Eight protons and eight neutrons in the 0g9/2 shell with pairing and a quadrupole force: bounds on the lowest I = 0, T = 0 level

Eight protons and eight neutrons occupy one j = 9/2 orbit, a finite basis of 20 states, as in the simplest model of ⁹⁶Cd on a ⁸⁰Zr core. In MeV,
H = −5 n₀ − 0.88 n₁ − 0.65 n₂ − 0.35 n₃ − 0.02 n₄ + 0.29 n₅ + 0.48 n₆ + 0.48 n₇ + 0.18 n₈ − 0.55 n₉,
where n_J counts the pairs of angular momentum J = 0, …, 9 (isospin 1 for even J, 0 for odd). The pair energies are those of a quadrupole–quadrupole attraction, rounded, with a further 4 MeV of attraction for J = 0. Bound E, the lowest of the three levels with total spin I = 0 and isospin T = 0.

Bounds are rounded outwards (lower ones down, upper ones up), and the certificate's collected terms down. Gaps and percentages come from the printed numbers.

⟨H⟩ depends only on the mean n_J ≥ 0, so minimizing it under any conditions that every state obeys bounds E from below. There are 16·15/2 = 120 pairs, so E ≥ 120·(−5) = −600. Written as a sum over pairs, T² fixes Y = n₀ + n₂ + n₄ + n₆ + n₈ at T(T + 1)/2 + 3·16·14/8 = 84. Likewise I² fixes X = 2 n₁ + 6 n₂ + 12 n₃ + 20 n₄ + 30 n₅ + 42 n₆ + 56 n₇ + 72 n₈ + 90 n₉ at I(I + 1) + 16·14·j(j + 1) = 5544. These sum rules give −274.04, at n₀ = 52, n₈ = 32 and n₉ = 36.

The square of the rank-k multipole operator (k = 2, …, 9) can't be negative. Recoupled into pairs, it is G_k = 16 + 2 Σ R_k(J) n_J ≥ 0, with R_k(J) = −10(−1)^J{9/2 9/2 J; 9/2 9/2 k} (a 6j symbol). The isovector one (k ≥ 1) is G′_k = 48 + 2 (Σ_(J even) − 3 Σ_(J odd)) R_k(J) n_J ≥ 0. The four holes form pairs too. In a channel of w = 2J + 1 (singlet) or 3(2J + 1) (triplet) states, reordering the operators counts h_J = n_J + w(1 − 2·16/20) ≥ 0 of them, so n₀ ≥ 9/5, n₁ ≥ 9/5, n₂ ≥ 9, n₃ ≥ 21/5, n₄ ≥ 81/5, n₅ ≥ 33/5, n₆ ≥ 117/5, n₇ ≥ 9, n₈ ≥ 153/5 and n₉ ≥ 57/5. The SO(5) quasi-spin Casimir gives n₀ = [(16 − v)(10 − v)/4 + t(t + 1)]/10 at seniority v and reduced isospin t. State counting allows (v, t) = (0, 0) and (4, 0), with n₀ = 4 and 9/5, so n₀ ≤ 4.

Of these 28 inequalities the minimum violates 17. Each step imposes the violated one that raises the bound most. Only the closest runners-up are named, and bounds come from the unrounded minima.
1. Imposing n₀ ≤ 4 gives E ≥ −68.87, at n₀ = 4, n₂ = 576/11, n₈ = 304/11 and n₉ = 36. In its place, G′₉ (which was −56) would give −107.75, G₅ (which was −100) would give −113.72 and G₃ (which was −98) would give −138.23.
2. Imposing n₆ ≥ 117/5 gives E ≥ −53.02, at n₀ = 4, n₂ = 459/11, n₆ = 117/5, n₈ = 818/55 and n₉ = 36. In its place, n₇ ≥ 9 would give −55.75, G′₉ (which was −17) would give −56.07 and G₉ (which was −49) would give −56.52.
3. Imposing n₇ ≥ 9 gives E ≥ −39.90, at n₀ = 4, n₂ = 408/11, n₆ = 117/5, n₇ = 9, n₈ ≈ 19.51 and n₉ = 27. In its place, G′₁ (which was −204) would give −41.90.
4. Imposing n₅ ≥ 33/5 gives E ≥ −29.38, at n₀ = 4, n₂ = 342/11, n₅ = 33/5, n₆ = 117/5, n₇ = 9, n₈ ≈ 25.51 and n₉ = 102/5. In its place, G₆ (which was −30) would give −31.34.
5. Imposing n₄ ≥ 81/5 gives E ≥ −22.02, at n₀ = 4, n₂ ≈ 18.33, n₄ = 81/5, n₅ = 33/5, n₆ = 117/5, n₇ = 9, n₈ ≈ 22.07 and n₉ = 102/5. In its place, G₆ (which was −23) would give −22.62.
6. Imposing n₈ ≥ 153/5 gives E ≥ −17.06, at n₀ = 4, n₁ ≈ 6.40, n₂ = 49/5, n₄ = 81/5, n₅ = 33/5, n₆ = 117/5, n₇ = 9, n₈ = 153/5 and n₉ ≈ 14.00. In its place, n₃ ≥ 21/5 would give −17.06.
7. G₃ = 16 − (6006 n₀ + 4550 n₁ + 2093 n₂ − 555 n₃ − 2429 n₄ − 2709 n₅ − 1120 n₆ + 1568 n₇ + 2940 n₈ − 1764 n₉)/3003 is −7.2 there. Imposing G₃ ≥ 0 gives E ≥ −14.64, at n₀ = 4, n₁ ≈ 2.05, n₂ = 49/5, n₃ ≈ 4.91, n₄ = 81/5, n₅ = 33/5, n₆ = 117/5, n₇ = 9, n₈ = 153/5 and n₉ ≈ 13.45. In its place, G₅ (which was −7.1) would give −14.85.
8. G₉ = 16 − (92378 n₀ − 75582 n₁ + 50388 n₂ − 27132 n₃ + 11628 n₄ − 3876 n₅ + 969 n₆ − 171 n₇ + 19 n₈ − n₉)/46189 is −0.45 there. Imposing G₉ ≥ 0 gives E ≥ −14.59, at n₀ = 4, n₁ ≈ 2.27, n₂ ≈ 9.55, n₃ ≈ 4.70, n₄ ≈ 16.45, n₅ = 33/5, n₆ = 117/5, n₇ = 9, n₈ = 153/5 and n₉ ≈ 13.43.
9. G₇ = 16 − (43758 n₀ − 5746 n₁ − 21216 n₂ + 11424 n₃ + 11288 n₄ − 19176 n₅ + 12597 n₆ − 4603 n₇ + 927 n₈ − 81 n₉)/21879 is −0.13 there. Imposing G₇ ≥ 0 gives E ≥ −14.55, at n₀ = 4, n₁ ≈ 2.30, n₂ ≈ 9.55, n₃ ≈ 4.60, n₄ ≈ 16.45, n₅ ≈ 6.68, n₆ = 117/5, n₇ = 9, n₈ = 153/5 and n₉ ≈ 13.41.
Now all 28 hold, and n₅ ≥ 33/5 and n₄ ≥ 81/5 are no longer tight. For a certificate, subtract the conditions with rounded multipliers, collect terms, and give all 120 pairs the lowest coefficient:
H ≥ H − 2.4594 (4 − n₀) − 0.87055 h₆ − 1.4655 h₇ − 1.4437 h₈ − 0.63315 G₃ − 0.24112 G₉ − 0.29716 G₇ − 0.18354 (Y − 84) + 0.0060196 (X − 5544)
≥ 31.20180 − 0.38128 n₀ − 0.38125 n₁ − 0.38126 n₂ − 0.38126 n₃ − 0.38127 n₄ − 0.38126 n₅ − 0.38126 n₆ − 0.38122 n₇ − 0.38128 n₈ − 0.38127 n₉
≥ 31.20180 − 120·0.38128 ≥ −14.56. The unrounded certificate, which isn't printed, proves the stronger −14.55.
Leaving out one group at a time, the linear program falls to −18.46 without the hole pairs and to −14.99 without the odd-rank G_k, and can spare seniority, the G′_k or the even-rank G_k.

Trial states in this sector bound E from above. The one of seniority 0, with n_J ≈ 4.00, 1.96, 9.09, 4.58, 16.36, 7.20, 23.64, 9.82, 30.91, 12.44, gives E ≤ −12.69. One of greatest G₂, with n_J ≈ 2.99, 2.56, 10.63, 4.42, 16.38, 6.61, 23.40, 9.00, 30.60, 13.40, gives E ≤ −10.39. The best I = 0, T = 0 vector in 145 determinants (90 ms), with n_J ≈ 3.92, 2.09, 9.37, 4.62, 16.36, 7.00, 23.54, 9.47, 30.82, 12.81, gives E ≤ −13.07. The best vector's excess of 1.49 MeV over −14.56 comes from the certificate's terms (multiplier times value in the unrounded state), led by 1.4655·0.471 for h₇ (46%), 1.4437·0.217 for h₈ (21%), 2.4594·0.0834 for (4 − n₀) (14%), 0.87055·0.139 for h₆ (8%) and 0.29716·0.265 for G₇ (5%). The other 6% is rounding and smaller terms.

For O of the form a†a†a† (T1) or a†a†a (T2), the three-body terms of O†O + OO† ≥ 0 cancel, which leaves 49 matrix conditions on the n_J, of size ≤ 10. Step 9 violates 15, above all T2 at rank 5/2 and isospin 1/2. With all 49, a minimum (uncertified) has n_J ≈ 3.90, 2.12, 9.44, 4.66, 16.42, 6.95, 23.40, 9.34, 30.84, 12.93.
conditions | E ≥ | gap | time
sum rules | −274.04 | 2305% | <1 ms
linear program | −14.55 | 13% | 6 ms
+ T1 | −14.55 | 13% | 40 ms
+ T2 | −13.27 | 1.8% | 0.1 s
Gaps to the upper bound are shares of the 11.32 MeV of binding below −1.75, the mean energy of all T = 0 states. So −13.27 ≤ E ≤ −13.07 MeV, with the lower bound from the T2 row, whose own certificate isn't printed.

Nearby spins have these numbers of levels, two lower bounds and upper bound.
I | levels | linear program | + T1, T2 | E ≤
0 | 3 | −14.55 | −13.27 | −13.07
2 | 6 | −10.64 | −10.46 | −9.55
3 | 2 | −5.42 | −4.83 | −2.57
4 | 7 | −10.55 | −10.32 | −8.15
5 | 4 | −5.31 | −4.70 | −2.27
6 | 7 | −10.32 | −10.09 | −7.20
7 | 4 | −5.04 | −4.52 | −2.56
8 | 7 | −10.01 | −9.75 | −7.65
The lowest T = 0 level lies at or below −13.07. Run on all 15 possible spins, listed or not, the linear program proves that it has I = 0, the least bound among the rest being −10.64 at I = 2.